Temple's inequality for a Coulomb-plus-quadratic potential in three dimensions

(a) A particle in three dimensions has H = −∇² + V with V = r²/2 − 2/r (ħ²/2m = 1). E₀ is its lowest energy. Enclose E₀ from the mean and variance of H in simple states, with a proved bound on the next level.
(b) As in (a), with V = 2r² − 2/r.

Bounds are rounded outwards (lower ones down, upper ones up), and energy variances are rounded up. Gaps and percentages come from the rounded numbers as printed.

(a) The ground state has no node, so work among radial states. Here ∇²ψ = ψ″ + 2ψ′/r, with weight r².

Let E₁ be the next level in this sector. The Coulomb potential V₀ = −6/r has levels eₙ = −9/(n + 1)². Since
  r(V − V₀ − 15/4) = r³/2 − 15r/4 + 4 = (r − 3/2)²(r/2 + 15/16) + (9/16)(r − 11/6)² ≥ 0
min–max gives E₁ ≥ −9/4 + 15/4 = 3/2.

If E₁ ≥ ρ, then (H − E₀)(H − ρ) ≥ 0, so a state of mean energy η < ρ and variance σ² gives Temple's bounds η − σ²/(ρ − η) ≤ E₀ ≤ η. Take ρ = 3/2.

For ψ = φ = e^(−5r/4), (H + 25/16)ψ = (r²/2 + 1/(2r))φ. Averaging over the normalized φ², ⟨rⁿ⁺¹⟩/⟨rⁿ⟩ = 2(n + 3)/5, so ⟨1/r²⟩ = 25/8, ⟨1/r⟩ = 5/4, ⟨r⟩ = 6/5, ⟨r²⟩ = 48/25 and ⟨r⁴⟩ = 1152/125. Then
  (ψ, (H + 25/16)ψ) = ⟨r²/2 + 1/(2r)⟩ = 24/25 + 5/8 = 317/200
  ‖(H + 25/16)ψ‖² = ⟨r⁴/4 + r/2 + 1/(4r²)⟩ = 288/125 + 3/5 + 25/32 = 14741/4000
so η = −25/16 + 317/200 = 9/400 and σ² = 14741/4000 − (317/200)² < 1.18. Thus E₀ ≥ 9/400 − 1.18/(3/2 − 9/400) > −0.777.

For ψ = (1 + r)φ with φ = e^(−2r), Hψ = (r³/2 + r²/2 − 4r + 2)φ. Averaging over the normalized φ², ⟨rⁿ⁺¹⟩/⟨rⁿ⟩ = (n + 3)/4, so ⟨r⟩ = 3/4, ⟨r²⟩ = 3/4, ⟨r³⟩ = 15/16, ⟨r⁴⟩ = 45/32, ⟨r⁵⟩ = 315/128 and ⟨r⁶⟩ = 315/64. Then
  ‖ψ‖² = ⟨r² + 2r + 1⟩ = 3/4 + 3/2 + 1 = 13/4
  (ψ, Hψ) = ⟨r⁴/2 + r³ − 7r²/2 − 2r + 2⟩ = 45/64 + 15/16 − 21/8 − 3/2 + 2 = −31/64
  ‖Hψ‖² = ⟨r⁶/4 + r⁵/2 − 15r⁴/4 − 2r³ + 18r² − 16r + 4⟩ = 315/256 + 315/256 − 675/128 − 15/8 + 27/2 − 12 + 4 = 13/16
so η = (−31/64)/(13/4) = −31/208 and σ² = (13/16)/(13/4) − (31/208)² < 0.228. Thus E₀ ≥ −31/208 − 0.228/(3/2 + 31/208) > −0.288.

For ψ = (1 + r/2 − r²/6)φ with φ = e^(−3r/2), Hψ = (−r⁴/12 + r³/4 + 7r²/8 − 55r/24 + 3/4)φ. Averaging over the normalized φ², ⟨rⁿ⁺¹⟩/⟨rⁿ⟩ = (n + 3)/3, so ⟨r⟩ = 1, ⟨r²⟩ = 4/3, ⟨r³⟩ = 20/9, ⟨r⁴⟩ = 40/9, ⟨r⁵⟩ = 280/27, ⟨r⁶⟩ = 2240/81, ⟨r⁷⟩ = 2240/27 and ⟨r⁸⟩ = 22400/81. Then
  ‖ψ‖² = ⟨r⁴/36 − r³/6 − r²/12 + r + 1⟩ = 10/81 − 10/27 − 1/9 + 1 + 1 = 133/81
  (ψ, Hψ) = ⟨r⁶/72 − r⁵/12 − 5r⁴/48 + 77r³/72 − 19r²/48 − 23r/12 + 3/4⟩ = 280/729 − 70/81 − 25/54 + 385/162 − 19/36 − 23/12 + 3/4 = −761/2916
  ‖Hψ‖² = ⟨r⁸/144 − r⁷/24 − r⁶/12 + 59r⁵/72 − 97r⁴/192 − 349r³/96 + 3781r²/576 − 55r/16 + 9/16⟩ = 1400/729 − 280/81 − 560/243 + 2065/243 − 485/216 − 1745/216 + 3781/432 − 55/16 + 9/16 = 2453/11664
so η = (−761/2916)/(133/81) = −761/4788 and σ² = (2453/11664)/(133/81) − (761/4788)² < 0.103. Thus E₀ ≥ −761/4788 − 0.103/(3/2 + 761/4788) > −0.222.

So −0.222 ≤ E₀ ≤ −0.158, a gap of 3.2% of the kinetic energy (2.01). Numerically (uncertified) E₀ ≈ −0.1756. On the same scale the lower bounds −0.777, −0.288 and −0.222 miss it by 30%, 5.6% and 2.3%, and the upper bounds 0.023, −0.149 and −0.158 by 9.9%, 1.3% and 0.88%. By Eckart's inequality the last state has a squared overlap of at least (ρ − η)/(ρ − E₀) ≥ (7943/4788)/(3/2 + 0.222) ≥ 0.963 with the true one.

(b) The Coulomb potential V₀ = −8/r has levels eₙ = −16/(n + 1)². Since
  r(V − V₀ − 47/6) = 2r³ − 47r/6 + 6 = (r − 7/6)²(2r + 11/3) + (r − 1)² + 1/108 ≥ 0
min–max gives E₁ ≥ −4 + 47/6 = 23/6.

Take ρ = 23/6.

For ψ = φ = e^(−5r/3), (H + 25/9)ψ = (2r² + 4/(3r))φ. Averaging over the normalized φ², ⟨rⁿ⁺¹⟩/⟨rⁿ⟩ = 3(n + 3)/10, so ⟨1/r²⟩ = 50/9, ⟨1/r⟩ = 5/3, ⟨r⟩ = 9/10, ⟨r²⟩ = 27/25 and ⟨r⁴⟩ = 729/250. Then
  (ψ, (H + 25/9)ψ) = ⟨2r² + 4/(3r)⟩ = 54/25 + 20/9 = 986/225
  ‖(H + 25/9)ψ‖² = ⟨4r⁴ + 16r/3 + 16/(9r²)⟩ = 1458/125 + 24/5 + 800/81 = 266698/10125
so η = −25/9 + 986/225 = 361/225 and σ² = 266698/10125 − (986/225)² < 7.14. Thus E₀ ≥ 361/225 − 7.14/(23/6 − 361/225) > −1.60.

For ψ = (1 + 3r/2)φ with φ = e^(−5r/2), (H − 1)ψ = (3r³ + 2r² − 87r/8 + 19/4)φ. Averaging over the normalized φ², ⟨rⁿ⁺¹⟩/⟨rⁿ⟩ = (n + 3)/5, so ⟨r⟩ = 3/5, ⟨r²⟩ = 12/25, ⟨r³⟩ = 12/25, ⟨r⁴⟩ = 72/125, ⟨r⁵⟩ = 504/625 and ⟨r⁶⟩ = 4032/3125. Then
  ‖ψ‖² = ⟨9r²/4 + 3r + 1⟩ = 27/25 + 9/5 + 1 = 97/25
  (ψ, (H − 1)ψ) = ⟨9r⁴/2 + 6r³ − 229r²/16 − 15r/4 + 19/4⟩ = 324/125 + 72/25 − 687/100 − 9/4 + 19/4 = 551/500
  ‖(H − 1)ψ‖² = ⟨9r⁶ + 12r⁵ − 245r⁴/4 − 15r³ + 8785r²/64 − 1653r/16 + 361/16⟩ = 36288/3125 + 6048/625 − 882/25 − 36/5 + 5271/80 − 4959/80 + 361/16 = 263573/50000
so η = 1 + (551/500)/(97/25) = 2491/1940 and σ² = (263573/50000)/(97/25) − (551/1940)² < 1.28. Thus E₀ ≥ 2491/1940 − 1.28/(23/6 − 2491/1940) > 0.78.

So 0.78 ≤ E₀ ≤ 1.29, a gap of 16% of the kinetic energy (3.21). Numerically (uncertified) E₀ ≈ 1.188. On the same scale the lower bounds −1.60 and 0.78 miss it by 87% and 13%, and the upper bounds 1.61 and 1.29 by 13% and 3.2%. By Eckart's inequality the last state has a squared overlap of at least (ρ − η)/(ρ − E₀) ≥ (14837/5820)/(23/6 − 0.78) ≥ 0.83 with the true one.